Cutting 1,4-naphthoquinone into fragments: lower bounds in the Hubbard model

The molecule is C₁₀H₆O₂, with the SMILES O=C1C=CC(=O)c2ccccc21. Its 12 heavy atoms, numbered in that order, have one π orbital each, and the 13 bonds are 1–2–3–4–5–6, 7–8–9–10–11–12, 2–12, 5–7 and 7–12. The Hamiltonian is H = −t Σ hᵢⱼ + Σ εᵢnᵢ + U Σ nᵢ↑nᵢ↓, where hᵢⱼ = Σσ (c†ᵢσ cⱼσ + h.c.) hops along a bond. Here t = 1 and U = 3, so energies are in units of t. The site energy εᵢ is −1 on oxygens 1 and 6, and 0 elsewhere.

We bound E₀, the lowest energy of this finite lattice model with 12 π electrons, using interacting pieces of at most six atoms.

Bounds are rounded outwards (lower ones down, upper ones up, after a tiny safety margin that can shift even round values), unless marked “about”. Gaps and percentages come from the printed numbers.

From above, the best determinant found, which breaks spin symmetry with |n↑ − n↓| up to 0.76, gives −9.668 and a Lanczos vector of spin 0 over 853,776 determinants gives E₀ ≤ −10.959, with a hopping energy of −13.9. For a lower bound, put xᵢ = nᵢ − 1 and qᵢ = xᵢ²/2. Since Σxᵢ = 0, the on-site terms equal 3Σqᵢ − x₁ − x₆ − 2, and any multiple μΣxᵢ can be subtracted. If H is cut into pieces, E₀ is at least the sum of their lowest eigenvalues, each taken over all electron numbers N and spins S (Anderson's bound).

Start with the hexagons with linking pieces. A linking piece is a bond that those rings miss, with its neighbours if that makes at most six. Each term is shared equally among those of the four pieces that contain it. Here μ = −0.6, which leaves a constant of −2. Like pieces share a row.

piece | how many | N, S | energy ≥
−h₁₂ − 0.5(h₂₃ + h₂,₁₂) + 3q₁ + 1.5(q₂ + q₃) + q₁₂ − 0.4x₁ + 0.3(x₂ + x₃) + 0.2x₁₂ | 2 | 4, 1 | −1.531
−0.5(h₂₃ + h₂,₁₂ + h₄₅ + h₅₇ + h₇,₁₂) − h₃₄ + 1.5(q₂ + q₃ + q₄ + q₅) + q₇ + q₁₂ + 0.3(x₂ + x₃ + x₄ + x₅) + 0.2(x₇ + x₁₂) | 1 | 6, 0 | −3.102
−(h₇₈ + h₈₉ + h₉,₁₀ + h₁₀,₁₁ + h₁₁,₁₂) − 0.5h₇,₁₂ + q₇ + q₁₂ + 3(q₈ + q₉ + q₁₀ + q₁₁) + 0.2(x₇ + x₁₂) + 0.6(x₈ + x₉ + x₁₀ + x₁₁) | 1 | 6, 0 | −4.574

So E₀ ≥ −2 − 2×1.531 − 3.102 − 4.574 = −12.738. The pieces' ground states disagree: ⟨h₂,₁₂⟩ is 0.75 in {1, 2, 3, 12} but 1.40 in {2, 3, 4, 5, 7, 12} (the symmetry-averaged trial state has 0.72), and ⟨q₃⟩ is 0.040 in {1, 2, 3, 12} but 0.181 in {2, 3, 4, 5, 7, 12} (the trial state has 0.135). Moving a little of a term to the piece where it contributes the higher energy raises the sum.

The next table tunes the shares, then adds a free-electron piece that spans the whole graph (its minimum is −Σ|one-electron levels|), and then lets overlapping pieces trade terms Sᵢ·Sⱼ, xᵢxⱼ and longer hops that cancel in the sum. Each entry has its own tuned μ. A piece that lies inside a larger one is dropped.

pieces | how many | atoms in each | equal | tuned | free piece | trades | gap/hopping energy | seconds
bonds | 13 | 2 | −20.61 | −20.52 | −15.55 | −15.55 | 33% | 1.7
stars (an atom and its neighbours) | 10 | 3–4 | −13.28 | −12.18 | −12.18 | −12.18 | 8.8% | 1.9
connected triples | 18 | 3 | −14.61 | −13.75 | −13.23 | −13.16 | 16% | 3.0
hexagons with linking pieces | 4 | 4–6 | −12.74 | −12.00 | −11.96 | −11.85 | 6.4% | 8.1
connected sets of four | 28 | 4 | −14.69 | −12.01 | −12.01 | −11.73 | 5.5% | 14
bonds with all their neighbours | 11 | 4–6 | −13.23 | −11.84 | −11.84 | −11.52 | 4.0% | 28

For the bonds with all their neighbours, the three steps remove 61%, 0% and 14% of the equal shares' gap. The connected sets of four end above the hexagons with linking pieces, although the latter have up to six atoms. Without the free piece, the tuned bonds do worse than simply dropping U, which gives about −18.29.

Here is a whole certificate on the bonds with all their neighbours, with the shares from the column “tuned” rounded. Here μ = −0.3, which leaves a constant of −2. Copies are images under the symmetry (1↔6, 2↔5, 3↔4, 7↔12, 8↔11, 9↔10). A piece's slack is its mean in the symmetry-averaged trial state less its bound.

piece | copies | N, S | energy ≥ | slack
−0.95h₁₂ − 0.97h₂₃ − 0.53h₂,₁₂ − 0.5h₃₄ + 2.84q₁ + 2.83q₂ + 2.68q₃ + 0.32q₄ − 0.14q₁₂ − 0.66x₁ + 0.27x₂ + 0.2x₃ + 0.1x₄ + 0.02x₁₂ | 2 | 6, 0 | −2.193 | 0.120
−0.05h₁₂ − 0.03(h₂₃ + h₇,₁₂ + h₁₁,₁₂) − 0.06h₂,₁₂ + 0.16(q₁ + q₂) − 0.01q₃ + 0.01q₁₁ + 0.17q₁₂ − 0.04x₁ + 0.01(x₂ + x₁₂) | 2 | 7, 1/2 | −0.147 | 0.014
0.01(q₃ + q₄) | 1 | 2, 0 or 2, 1 | −0.001 | 0.004
−0.24(h₂,₁₂ + h₅₇) − 0.33(h₇₈ + h₁₁,₁₂) − 0.56h₇,₁₂ − 0.01(q₂ + q₅) + 1.72(q₇ + q₁₂) + 0.22(q₈ + q₁₁) + 0.01(x₂ + x₅ + x₈ + x₁₁) + 0.09(x₇ + x₁₂) | 1 | 6, 0 | −1.205 | 0.162
−0.17h₂,₁₂ − 0.19h₇,₁₂ − 0.21h₁₀,₁₁ − 0.41h₁₁,₁₂ + 0.02q₂ + 0.07q₇ + 0.19q₁₀ + 1.14(q₁₁ + q₁₂) + 0.01(x₂ + x₇ + x₁₀) + 0.05x₁₁ + 0.07x₁₂ | 2 | 4, 0 | −0.729 | 0.097
−0.23h₇₈ − 0.58h₈₉ − 0.31h₉,₁₀ + 0.04q₇ + 1.47q₈ + 1.52q₉ + 0.26q₁₀ + 0.1x₇ + 0.13x₈ + 0.09(x₉ + x₁₀) | 2 | 3, 1/2 | −0.926 | 0.102
−0.21(h₈₉ + h₁₀,₁₁) − 0.38h₉,₁₀ + 0.16(q₈ + q₁₁) + 1.03(q₉ + q₁₀) + 0.11(x₈ + x₉ + x₁₀ + x₁₁) | 1 | 3, 1/2 | −0.658 | 0.064

So E₀ ≥ −2 − 2×2.193 − 2×0.147 − 0.001 − 1.205 − 2×0.729 − 2×0.926 − 0.658 = −11.854. The slacks of all copies add up to 0.896, which is this certificate's gap up to rounding, and 27% of that lies in the piece on {1, 2, 3, 4, 12} and its image. The best entry in the table of all the cuts gives −11.52 ≤ E₀ ≤ −10.959.